Testing the correlations of five spins 1/2

Let Cᵢⱼ = 4⟨Sᵢ·Sⱼ⟩, with ħ = 1. Does any state have these values?
  (a) C₁₂ = −2.3, C₁₃ = −0.2, C₁₄ = 0.2, C₁₅ = −0.1, C₂₃ = 0.2, C₂₄ = −0.2, C₂₅ = −0.2, C₃₄ = −1.2, C₃₅ = −0.9, C₄₅ = 0.9
  (b) C₁₂ = −1.9, C₁₃ = 0, C₁₄ = −0.7, C₁₅ = −0.2, C₂₃ = 0.3, C₂₄ = −0.5, C₂₅ = −0.2, C₃₄ = −0.1, C₃₅ = −1.2, C₄₅ = −1.6
  (c) C₁₂ = −0.3, C₁₃ = −2.1, C₁₄ = −1.1, C₁₅ = 0.6, C₂₃ = −0.5, C₂₄ = −0.7, C₂₅ = −0.7, C₃₄ = 0.4, C₃₅ = −1.4, C₄₅ = −1.6

(a) Each lies in a pair's range, [−3, 1]. The total spin S of a group fixes Σ Sᵢ·Sⱼ over its pairs at [S(S+1) − Σ s(s+1)]/2, and two groups with largest spins a ≥ b have a scalar product of at least −b(a + 1). So sums of C have floors, which the tables test on each group of sites.

For three sites, the sum over all pairs is at least 4·(3/4 − 3·(3/4))/2, at S = 1/2. The sum from each site in turn to the rest, such as C₁₂ + C₁₃, is at least 4·(−1/2)·2.
sites | all pairs ≥ −3 | each site with the rest ≥ −4
1 2 3 | −2.3 | −2.5, −2.1, 0
1 2 4 | −2.3 | −2.1, −2.5, 0
1 2 5 | −2.6 | −2.4, −2.5, −0.3
1 3 4 | −1.2 | 0, −1.4, −1
1 3 5 | −1.2 | −0.3, −1.1, −1
1 4 5 | 1 | 0.1, 1.1, 0.8
2 3 4 | −1.2 | 0, −1, −1.4
2 3 5 | −0.9 | 0, −0.7, −1.1
2 4 5 | 0.5 | −0.4, 0.7, 0.7
3 4 5 | −1.2 | −2.1, −0.3, 0

For four sites, the sum over all pairs is at least 4·(0 − 4·(3/4))/2, at S = 0. The sum from each site in turn to the rest, such as C₁₂ + C₁₃ + C₁₄, is at least 4·(−1/2)·(5/2). The three ways of splitting them into two pairs give sums such as C₁₃ + C₁₄ + C₂₃ + C₂₄, of at least 4·(−1)·2.
sites | all pairs ≥ −6 | each site with the rest ≥ −5 | two against two ≥ −8
1 2 3 4 | −3.5 | −2.3, −2.3, −1.2, −1.2 | 0, −3.1, −3.9
1 2 3 5 | −3.5 | −2.6, −2.3, −0.9, −1.2 | −0.3, −3.1, −3.6
1 2 4 5 | −1.7 | −2.2, −2.7, 0.9, 0.6 | −0.3, −1.7, −1.4
1 3 4 5 | −1.3 | −0.1, −2.3, −0.1, −0.1 | −2, −0.6, 0
2 3 4 5 | −1.4 | −0.2, −1.9, −0.5, −0.2 | −2.5, −0.3, 0

For five sites, the sum over all pairs is at least 4·(3/4 − 5·(3/4))/2, at S = 1/2. The sum from each site in turn to the rest, such as C₁₂ + C₁₃ + C₁₄ + C₁₅, is at least 4·(−1/2)·3.
sites | all pairs ≥ −6 | each site with the rest ≥ −6
1 2 3 4 5 | −3.8 | −2.4, −2.5, −2.1, −0.3, −0.3

All pass, which alone proves nothing. They belong to the mixture of 70% (1,2)↓₃↑₄↑₅, 20% ↑₁↓₂↓₃↑₄↑₅ and 10% (1,5)(3,4)↑₂, where (i,j) is a singlet and an arrow a fully polarized spin.

(b) Each lies in a pair's range, [−3, 1].

sites | all pairs ≥ −3 | each site with the rest ≥ −4
1 2 3 | −1.6 | −1.9, −1.6, 0.3
1 2 4 | −3.1 | −2.6, −2.4, −1.2
1 2 5 | −2.3 | −2.1, −2.1, −0.4
1 3 4 | −0.8 | −0.7, −0.1, −0.8
1 3 5 | −1.4 | −0.2, −1.2, −1.4
1 4 5 | −2.5 | −0.9, −2.3, −1.8
2 3 4 | −0.3 | −0.2, 0.2, −0.6
2 3 5 | −1.1 | 0.1, −0.9, −1.4
2 4 5 | −2.3 | −0.7, −2.1, −1.8
3 4 5 | −2.9 | −1.3, −1.7, −2.8

So no state has them: C₁₂ + C₁₄ + C₂₄ = −1.9 − 0.7 − 0.5 = −3.1 is 3.3% beyond its floor.

(c) Each lies in a pair's range, [−3, 1].

sites | all pairs ≥ −3 | each site with the rest ≥ −4
1 2 3 | −2.9 | −2.4, −0.8, −2.6
1 2 4 | −2.1 | −1.4, −1, −1.8
1 2 5 | −0.4 | 0.3, −1, −0.1
1 3 4 | −2.8 | −3.2, −1.7, −0.7
1 3 5 | −2.9 | −1.5, −3.5, −0.8
1 4 5 | −2.1 | −0.5, −2.7, −1
2 3 4 | −0.8 | −1.2, −0.1, −0.3
2 3 5 | −2.6 | −1.2, −1.9, −2.1
2 4 5 | −3 | −1.4, −2.3, −2.3
3 4 5 | −2.6 | −1, −1.2, −3

For four sites, the sum over all pairs is at least 4·(0 − 4·(3/4))/2, at S = 0. The sum from each site in turn to the rest, such as C₁₂ + C₁₃ + C₁₄, is at least 4·(−1/2)·(5/2). The three ways of splitting them into two pairs give sums such as C₁₃ + C₁₄ + C₂₃ + C₂₄, of at least 4·(−1)·2.
sites | all pairs ≥ −6 | each site with the rest ≥ −5 | two against two ≥ −8
1 2 3 4 | −4.3 | −3.5, −1.5, −2.2, −1.4 | −4.4, −1.5, −2.7
1 2 3 5 | −4.4 | −1.8, −1.5, −4, −1.5 | −2.7, −1.6, −4.5
1 2 4 5 | −3.8 | −0.8, −1.7, −3.4, −1.7 | −1.9, −2, −3.7
1 3 4 5 | −5.2 | −2.6, −3.1, −2.3, −2.4 | −1.5, −2.7, −6.2
2 3 4 5 | −4.5 | −1.9, −1.5, −1.9, −3.7 | −2.4, −2.4, −4.2

For five sites, the sum over all pairs is at least 4·(3/4 − 5·(3/4))/2, at S = 1/2. The sum from each site in turn to the rest, such as C₁₂ + C₁₃ + C₁₄ + C₁₅, is at least 4·(−1/2)·3.
sites | all pairs ≥ −6 | each site with the rest ≥ −6
1 2 3 4 5 | −7.4 | −2.9, −2.2, −3.6, −3, −3.1

So no state has them: C₁₂ + C₁₃ + C₁₄ + C₁₅ + C₂₃ + C₂₄ + C₂₅ + C₃₄ + C₃₅ + C₄₅ = −0.3 − 2.1 − 1.1 + 0.6 − 0.5 − 0.7 − 0.7 + 0.4 − 1.4 − 1.6 = −7.4 is 23% beyond its floor.